An expectation value from energy bounds for an exponential well

A particle in three dimensions has H = −∇² + V with V = −4e^(−r) (ħ²/2m = 1). E₀ is its lowest energy. Enclose ⟨1 − e^(−r)⟩₀, the average in the eigenstate of energy E₀.

Bounds are rounded outwards (lower ones down, upper ones up). Gaps and percentages come from the rounded numbers as printed.

The ground state has no node, so work among s states. On u = rψ, with u(0) = 0, H acts as −u″ + Vu. Put z = 1 − e^(−r) ∈ (0, 1), so that z′ = 1 − z and V = 4z − 4.

If H + λO ≥ e, then E₀ + λ⟨O⟩₀ ≥ e. With an upper bound on E₀, each sign of λ bounds ⟨O⟩₀ from one side. Here O = z. The state u = z e^(−ar) has ⟨zⁿ⁺¹⟩/⟨zⁿ⟩ = (n + 3)/(2a + n + 3), and kinetic energy a(a + 1). So ⟨H⟩ = a(a + 1) − 4 + 12/(2a + 3), which has a minimum near a = 0.364, and a = 1/3 gives E₀ ≤ 4/9 − 4 + 36/11 = −28/99 < −0.282.

For real W(r), integrating ‖u′ + Wu‖² by parts gives H = A†A + U, with A = d/dr + W and U = V + W′ − W² (it is enough to treat u that vanish near r = 0). As A†A ≥ 0, H ≥ inf U, and a number lies under U if the difference can be written with no negative term.

With λ = 3/2, V becomes 11z/2 − 4. For W = −1/z + 17/25 + 29z/25,
  W′ = 1/z² − 1/z + 29/25 − 29z/25 and W² = 1/z² − 34/(25z) − 1161/625 + 986z/625 + 841z²/625
  U = 9/(25z) − 614/625 + 3453z/1250 − 841z²/625
  z(U − 39/50) = 9/25 − 2203z/1250 + 3453z²/1250 − 841z³/625 = (z − 1/2)²(1679/1200 − 841z/625) + (529/30000)(z − 35/46)² ≥ 0
so H + (3/2)O ≥ 39/50 = 0.78. Hence ⟨O⟩₀ ≥ (39/50 + 28/99)/(3/2) = 5261/7425 > 0.708.

With λ = −3/2, V becomes 5z/2 − 4. For W = −1/z + 3/5 + 2z/3,
  W′ = 1/z² − 1/z + 2/3 − 2z/3 and W² = 1/z² − 6/(5z) − 73/75 + 4z/5 + 4z²/9
  U = 1/(5z) − 59/25 + 31z/30 − 4z²/9
  z(U + 707/450) = 1/5 − 71z/90 + 31z²/30 − 4z³/9 = (1 − z)[(4/9)(z − 53/80)² + 71/14400] ≥ 0
so H − (3/2)O ≥ −707/450 > −1.572. Hence ⟨O⟩₀ ≤ (−707/450 + 28/99)/(−3/2) = 6377/7425 < 0.859.

So 0.708 ≤ ⟨1 − e^(−r)⟩₀ ≤ 0.859, a gap of 90% of the observable's standard deviation (0.168). Numerically (uncertified) ⟨1 − e^(−r)⟩₀ ≈ 0.7892. On the same scale the lower bound misses it by 48%, and the upper by 42%.